Temple–Kato bounds from the top down for a hindered plane rotor

(a) A plane rotor has H = −d²/dθ² + V with V = −(1/10) cos θ − (1/2) cos 2θ − (1/2) cos 3θ, on 2π-periodic functions and in units of its rotational constant. E₀ < E₁ < … are its levels among states odd in θ. Starting from a crude lower bound on E₂, enclose E₁ and then E₀.
(b) As in (a), with V = −(1/10) cos θ − (1/2) cos 2θ − cos 3θ.

Bounds are rounded outwards (lower ones down, upper ones up), and energy variances are rounded up. Gaps and percentages come from the rounded numbers as printed.

(a) Writing ψ = f(θ) sin θ turns H into −∇² + V on f, where ∇²f = f″ + 2f′ cot θ, with weight sin²θ, and V gains the constant 1. With c = cos θ ∈ [−1, 1] and the constant 1 included, V = −2c³ − c² + 7c/5 + 3/2.

Without V, level n is n(n + 2). Since
  V + 1/8 = −2c³ − c² + 7c/5 + 13/8 = (1 − c)[2(c + 3/4)² + 19/40] + 1/40 ≥ 0
min–max gives E₂ ≥ 8 − 1/8 = 63/8.

Write η for a state's mean energy and σ² for its variance. For χ = c, (H − 4)χ = −2c⁴ − c³ + 7c²/5 + c/2. Averaging over the normalized measure, ⟨cⁿ⁺²⟩/⟨cⁿ⟩ = (n + 1)/(n + 4) and odd moments vanish, so ⟨c²⟩ = 1/4, ⟨c⁴⟩ = 1/8, ⟨c⁶⟩ = 5/64 and ⟨c⁸⟩ = 7/128. Then
  ‖χ‖² = ⟨c²⟩ = 1/4
  (χ, (H − 4)χ) = ⟨−2c⁵ − c⁴ + 7c³/5 + c²/2⟩ = −1/8 + 1/8 = 0
  ‖(H − 4)χ‖² = ⟨4c⁸ + 4c⁷ − 23c⁶/5 − 24c⁵/5 + 24c⁴/25 + 7c³/5 + c²/4⟩ = 7/32 − 23/64 + 3/25 + 1/16 = 67/1600
so η₁ = 4 and σ₁² = (67/1600)/(1/4) = 67/400. As (H − E₁)(H − 63/8) ≥ 0, E₁ ≥ 4 − (67/400)/(63/8 − 4) = 6133/1550 > 3.9567.

Now E₁ ≥ 31/8 serves in Temple's inequality for the lowest level. For f = 1 − c/5 + c²/5, (H − 1)f = −2c⁵/5 + c⁴/5 − 38c³/25 + 21c²/50 + 7c/10 + 1/10. With ⟨c¹⁰⟩ = 21/512 as well,
  ‖f‖² = ⟨c⁴/25 − 2c³/25 + 11c²/25 − 2c/5 + 1⟩ = 1/200 + 11/100 + 1 = 223/200
  (f, (H − 1)f) = ⟨−2c⁷/25 + 3c⁶/25 − 93c⁵/125 + 147c⁴/250 − 183c³/125 + 3c²/10 + 17c/25 + 1/10⟩ = 3/320 + 147/2000 + 3/40 + 1/10 = 2063/8000
  ‖(H − 1)f‖² = ⟨4c¹⁰/25 − 4c⁹/25 + 157c⁸/125 − 118c⁷/125 + 1199c⁶/625 − 673c⁵/625 − 4779c⁴/2500 + 71c³/250 + 287c²/500 + 7c/50 + 1/100⟩ = 21/3200 + 1099/16000 + 1199/8000 − 4779/20000 + 287/2000 + 1/100 = 5587/40000
so η = 1 + (2063/8000)/(223/200) = 10983/8920 and σ² = (5587/40000)/(223/200) − (2063/8920)² < 0.0718. Thus E₀ ≥ 10983/8920 − 0.0718/(31/8 − 10983/8920) > 1.2041.

Since E₀ ≤ 10983/8920, also (H − 10983/8920)(H − E₁) ≥ 0, and χ gives Kato's E₁ ≤ 4 + (67/400)/(4 − 10983/8920) < 4.0605.

So 1.2041 ≤ E₀ ≤ 1.2313, a gap of 1.2% of the height above the bottom of the well (2.32). Numerically (uncertified) E₀ ≈ 1.22407. On the same scale the lower bound misses it by 0.86%, and the upper by 0.31%. The interval 3.9567 ≤ E₁ ≤ 4.0605, around the numerical 4.00450, is 3.7% of the numerical spacing. Note that η₁ ≈ 4.00000 lies below E₁, so it is no upper bound.

(b) With c = cos θ ∈ [−1, 1] and the constant 1 included, V = −4c³ − c² + 29c/10 + 3/2.

Without V, level n is n(n + 2). Since
  V + 3/5 = −4c³ − c² + 29c/10 + 21/10 = (1 − c)[4(c + 5/8)² + 43/80] ≥ 0
min–max gives E₂ ≥ 8 − 3/5 = 37/5.

For χ = c, (H − 4)χ = −4c⁴ − c³ + 29c²/10 + c/2. Averaging over the normalized measure, ⟨cⁿ⁺²⟩/⟨cⁿ⟩ = (n + 1)/(n + 4) and odd moments vanish, so ⟨c²⟩ = 1/4, ⟨c⁴⟩ = 1/8, ⟨c⁶⟩ = 5/64 and ⟨c⁸⟩ = 7/128. Then
  ‖χ‖² = ⟨c²⟩ = 1/4
  (χ, (H − 4)χ) = ⟨−4c⁵ − c⁴ + 29c³/10 + c²/2⟩ = −1/8 + 1/8 = 0
  ‖(H − 4)χ‖² = ⟨16c⁸ + 8c⁷ − 111c⁶/5 − 49c⁵/5 + 741c⁴/100 + 29c³/10 + c²/4⟩ = 7/8 − 111/64 + 741/800 + 1/16 = 207/1600
so η₁ = 4 and σ₁² = (207/1600)/(1/4) = 207/400. As (H − E₁)(H − 37/5) ≥ 0, E₁ ≥ 4 − (207/400)/(37/5 − 4) = 5233/1360 > 3.847.

Now E₁ ≥ 15/4 serves in Temple's inequality for the lowest level. For f = 1 − c/3, (H − 1)f = 4c⁴/3 − 11c³/3 − 59c²/30 + 26c/15 + 1/2. With the same moments,
  ‖f‖² = ⟨c²/9 − 2c/3 + 1⟩ = 1/36 + 1 = 37/36
  (f, (H − 1)f) = ⟨−4c⁵/9 + 23c⁴/9 − 271c³/90 − 229c²/90 + 47c/30 + 1/2⟩ = 23/72 − 229/360 + 1/2 = 11/60
  ‖(H − 1)f‖² = ⟨16c⁸/9 − 88c⁷/9 + 41c⁶/5 + 857c⁵/45 − 751c⁴/100 − 2359c³/225 + 467c²/450 + 26c/15 + 1/4⟩ = 7/72 + 41/64 − 751/800 + 467/1800 + 1/4 = 1481/4800
so η = 1 + (11/60)/(37/36) = 218/185 and σ² = (1481/4800)/(37/36) − (33/185)² < 0.269. Thus E₀ ≥ 218/185 − 0.269/(15/4 − 218/185) > 1.073.

Since E₀ ≤ 218/185, also (H − 218/185)(H − E₁) ≥ 0, and χ gives Kato's E₁ ≤ 4 + (207/400)/(4 − 218/185) = 19411/4640 < 4.184.

So 1.073 ≤ E₀ ≤ 1.179, a gap of 3.8% of the height above the bottom of the well (2.76). Numerically (uncertified) E₀ ≈ 1.1567. On the same scale the lower bound misses it by 3.0%, and the upper by 0.81%. The interval 3.847 ≤ E₁ ≤ 4.184, around the numerical 4.0494, is 12% of the numerical spacing. Note that η₁ ≈ 4.0000 lies below E₁, so it is no upper bound.